A Coulomb centre in an anisotropic trap

(a) A particle in three dimensions has H = p₁² + p₂² + (4/9)p₃² − 1/r + z²/16, with ħ = 1 and momenta p₁, p₂, p₃ along x, y, z. Enclose its lowest energy E₀.
(b) As in (a), with H = p₁² + p₂² + (9/4)p₃² − 1/r + z²/16.
(c) As in (a), with H = p₁² + p₂² + 4p₃² − 1/r + z²/16.

Bounds are rounded outwards (lower ones down, upper ones up). Gaps and percentages come from the rounded numbers as printed.

(a) Split the coefficient of pᵢ² as sᵢ² + tᵢ². Expanding Σ‖(sᵢ∂ᵢ + κxᵢ/r)ψ‖² ≥ 0 gives Σsᵢ²pᵢ² ≥ (κ/r)Σsᵢ(1 − xᵢ²/r²) − κ², and the last sum is at least that of the two smallest sᵢ, so κ can be set to cancel the Coulomb term. The rest of each kinetic term goes to the trap, as t²p² + w²x² ≥ tw.

All of the kinetic energy: s = (1, 1, 2/3) needs κ = 1/(2/3 + 1) = 3/5, so E₀ ≥ −9/25 = −0.36.

One share for all axes: s = (24/25, 24/25, 16/25) leaves t = (7/25, 7/25, 14/75), and needs κ = 1/(16/25 + 24/25) = 5/8, so E₀ ≥ −25/64 + 7/150 = −1651/4800 > −0.344.

A share for each axis: s = (1, 1, 8/13) leaves t = (0, 0, 10/39), and needs κ = 1/(8/13 + 1) = 13/21, so E₀ ≥ −169/441 + 5/78 = −3659/11466 > −0.320.

A radial state sees the averages over the axes, (22/27)(−∇² + V) with V = 9r²/352 − 27/(22r); call the bracket's lowest level ε. Take ψ = (1 + r/3)φ with φ = e^(−r), so that ψ′/φ = −r/3 − 2/3. Averaging over the normalized φ², ⟨rⁿ⁺¹⟩/⟨rⁿ⟩ = (n + 3)/2, so ⟨1/r⟩ = 1, ⟨r⟩ = 3/2, ⟨r²⟩ = 3, ⟨r³⟩ = 15/2 and ⟨r⁴⟩ = 45/2. Then
  norm = ⟨r²/9 + 2r/3 + 1⟩ = 1/3 + 1 + 1 = 7/3
  kinetic = ⟨r²/9 + 4r/9 + 4/9⟩ = 1/3 + 2/3 + 4/9 = 13/9
  potential = ⟨r⁴/352 + 3r³/176 + 9r²/352 − 3r/22 − 9/11 − 27/(22r)⟩ = 45/704 + 45/352 + 27/352 − 9/44 − 9/11 − 27/22 = −1395/704
and ε ≤ (13/9 − 1395/704)/(7/3) = −3403/14784 < −0.230. Hence, from the unrounded value, E₀ ≤ (22/27)ε ≤ −3403/18144 < −0.187.

So −0.320 ≤ E₀ ≤ −0.187, a gap of 32% of the kinetic energy (0.411). Numerically (uncertified) E₀ ≈ −0.2550. On the same scale the lower bounds −0.360, −0.344 and −0.320 miss it by 26%, 22% and 16%, and the upper by 17%.

(b) All of the kinetic energy: s = (1, 1, 3/2) needs κ = 1/(1 + 1) = 1/2, so E₀ ≥ −1/4 = −0.25.

One share for all axes: s = (12/13, 12/13, 18/13) leaves t = (5/13, 5/13, 15/26), and needs κ = 1/(12/13 + 12/13) = 13/24, so E₀ ≥ −169/576 + 15/104 = −1117/7488 > −0.150.

A share for each axis: s = (1, 1, 9/10) leaves t = (0, 0, 6/5), and needs κ = 1/(9/10 + 1) = 10/19, so E₀ ≥ −100/361 + 3/10 = 83/3610 > 0.022.

A radial state sees the averages over the axes, (17/12)(−∇² + V) with V = r²/68 − 12/(17r); call the bracket's lowest level ε. Take ψ = (1 + 2r/3)φ with φ = e^(−5r/6), so that ψ′/φ = −5r/9 − 1/6. Averaging over the normalized φ², ⟨rⁿ⁺¹⟩/⟨rⁿ⟩ = 3(n + 3)/5, so ⟨1/r⟩ = 5/6, ⟨r⟩ = 9/5, ⟨r²⟩ = 108/25, ⟨r³⟩ = 324/25 and ⟨r⁴⟩ = 5832/125. Then
  norm = ⟨4r²/9 + 4r/3 + 1⟩ = 48/25 + 12/5 + 1 = 133/25
  kinetic = ⟨25r²/81 + 5r/27 + 1/36⟩ = 4/3 + 1/3 + 1/36 = 61/36
  potential = ⟨r⁴/153 + r³/51 + r²/68 − 16r/51 − 16/17 − 12/(17r)⟩ = 648/2125 + 108/425 + 27/425 − 48/85 − 16/17 − 10/17 = −3127/2125
and ε ≤ (61/36 − 3127/2125)/(133/25) < 0.042. Hence, from the unrounded value, E₀ ≤ (17/12)ε ≤ 17053/287280 < 0.060.

So 0.022 ≤ E₀ ≤ 0.060, a gap of 9.2% of the kinetic energy (0.412). Numerically (uncertified) E₀ ≈ 0.0457. On the same scale the lower bounds −0.250, −0.150 and 0.022 miss it by 72%, 48% and 5.8%, and the upper by 3.5%.

(c) All of the kinetic energy: s = (1, 1, 2) needs κ = 1/(1 + 1) = 1/2, so E₀ ≥ −1/4 = −0.25.

One share for all axes: s = (4/5, 4/5, 8/5) leaves t = (3/5, 3/5, 6/5), and needs κ = 1/(4/5 + 4/5) = 5/8, so E₀ ≥ −25/64 + 3/10 = −29/320 > −0.091.

A share for each axis: s = (1, 1, 6/5) leaves t = (0, 0, 8/5), and needs κ = 1/(1 + 1) = 1/2, so E₀ ≥ −1/4 + 2/5 = 3/20 = 0.15.

A radial state sees the averages over the axes, 2(−∇² + V) with V = r²/96 − 1/(2r); call the bracket's lowest level ε. Take ψ = (1 + r)φ with φ = e^(−3r/4), so that ψ′/φ = 1/4 − 3r/4. Averaging over the normalized φ², ⟨rⁿ⁺¹⟩/⟨rⁿ⟩ = 2(n + 3)/3, so ⟨1/r⟩ = 3/4, ⟨r⟩ = 2, ⟨r²⟩ = 16/3, ⟨r³⟩ = 160/9 and ⟨r⁴⟩ = 640/9. Then
  norm = ⟨r² + 2r + 1⟩ = 16/3 + 4 + 1 = 31/3
  kinetic = ⟨9r²/16 − 3r/8 + 1/16⟩ = 3 − 3/4 + 1/16 = 37/16
  potential = ⟨r⁴/96 + r³/48 + r²/96 − r/2 − 1 − 1/(2r)⟩ = 20/27 + 10/27 + 1/18 − 1 − 1 − 3/8 = −29/24
and ε ≤ (37/16 − 29/24)/(31/3) = 53/496 < 0.107. Hence, from the unrounded value, E₀ ≤ 2ε ≤ 53/248 < 0.214.

So 0.150 ≤ E₀ ≤ 0.214, a gap of 14% of the kinetic energy (0.448). Numerically (uncertified) E₀ ≈ 0.1985. On the same scale the lower bounds −0.250, −0.091 and 0.150 miss it by 100%, 65% and 11%, and the upper by 3.5%.